Proving the ground-state spin of a complete bipartite graph of 2 and 5 sites as the repulsion varies

The seven sites have one orbital each, and the 10 bonds are 2–3, 1–3, 1–4, 1–5, 1–6, 1–7, 2–4, 2–5, 2–6 and 2–7. The Hamiltonian is H = −t Σ hᵢⱼ + U Σ nᵢ↑nᵢ↓ + V Σ (nᵢ − 1)(nⱼ − 1), where hᵢⱼ = Σσ (c†ᵢσ cⱼσ + h.c.) hops along a bond. Here t = 1 and V = 1.5 on the bonds, so energies are in units of t.

E(S) is the finite model's lowest energy with seven electrons and total spin S. Which spin is lowest at each point of 1.5 ≤ U ≤ 4?

Lower bounds are rounded down, intervals where the spin is proved are rounded inwards, and those that contain a crossing outwards. Percentages come from the printed intervals.

The one-electron levels are ±3.162 and 0 (five times), so seven free electrons leave an open shell, with five in the five orbitals at 0. Values on a grid prove nothing in between, but each E is a minimum of functions linear in U, and so is concave. It therefore lies above the chord through any two lower bounds, between their points, and below the straight line ⟨H(U)⟩ of any one trial state, whose slope is that state's number of doubly occupied sites. The lower bounds below come from verified Cholesky factorizations (the numbers of multiplets are 784 for S = 1/2 and 392 for S = 3/2; 2.1 s in all), and the lines from the lowest state at each point, rounded upwards.

U | E(1/2) ≥ | line above E(1/2) | E(3/2) ≥ | line above E(3/2) | other spins ≥
1.5 | −6.9811 | −9.3128 + 1.5546U | −6.9630 | −9.3367 + 1.5826U | −5.8928
2.03 | −6.1774 | −9.1725 + 1.4755U | −6.1405 | −9.2239 + 1.5191U | −5.4836
2.5 | −5.5034 | −8.9776 + 1.3898U | −5.4425 | −9.0628 + 1.4482U | −5.1334
2.7 | −5.2296 | −8.8695 + 1.3482U | −5.1608 | −6.8113 + 0.6114U | −4.9884
2.795 | −5.1025 | −8.8123 + 1.3274U | −5.1030 | −6.7905 + 0.6038U | −4.9203
3 | −4.8352 | −8.6749 + 1.28U | −4.9809 | −6.7436 + 0.5876U | −4.7755
4 | −4.0504 | −6.1965 + 0.5366U | −4.4317 | −6.4792 + 0.512U | −4.1111

The lines above E(3/2) from U = 3 and 4 meet at U ≈ 3.49735, at a height of −4.6886. The nearest rival chord, under the other spins, is at −4.4451 there and clears both ends too, so S = 3/2 on that whole interval. Between U = 2.03 and 1.5, the chord under E(3/2) minus the line −9.1725 + 1.4755U above E(1/2) goes from 0.036735 to −0.00375, which gives S = 1/2 from 2.03 down to 1.550. Between U = 3 and 2.795, the chord under E(1/2) minus the line −6.7436 + 0.5876U above E(3/2) goes from 0.1456 to −0.001242, which gives S = 3/2 from 3 down to 2.797. The points were chosen one at a time, each near the middle of a long stretch that was still open. Using every interval's chords and the lines from its two ends, they decide this much:

point added | proved | share of the range left open
1.5 and 4 | S = 1/2 on (1.5, 1.53); S = 3/2 on (3.43, 4) | 76%
2.5 | S = 1/2 on (1.5, 2.02) and (2.04, 2.58); S = 3/2 on (3.17, 4) | 24%
3 | S = 1/2 on (1.5, 2.02) and (2.04, 2.62); S = 3/2 on (2.81, 4) | 8.4%
2.7 | S = 1/2 on (1.5, 2.024) and (2.037, 2.791); S = 3/2 on (2.799, 4) | 0.84%
2.03 | S = 1/2 on (1.5, 2.7915); S = 3/2 on (2.7983, 4) | 0.27%
2.795 | S = 1/2 on (1.5, 2.7939); S = 3/2 on (2.7945, 4) | 0.024%

The doublet and the quartet cross somewhere in 2.7939 ≤ U ≤ 2.7945. At U = 2.795 their lines' slopes are 1.3274 and 0.6038, so raising U favours the quartet.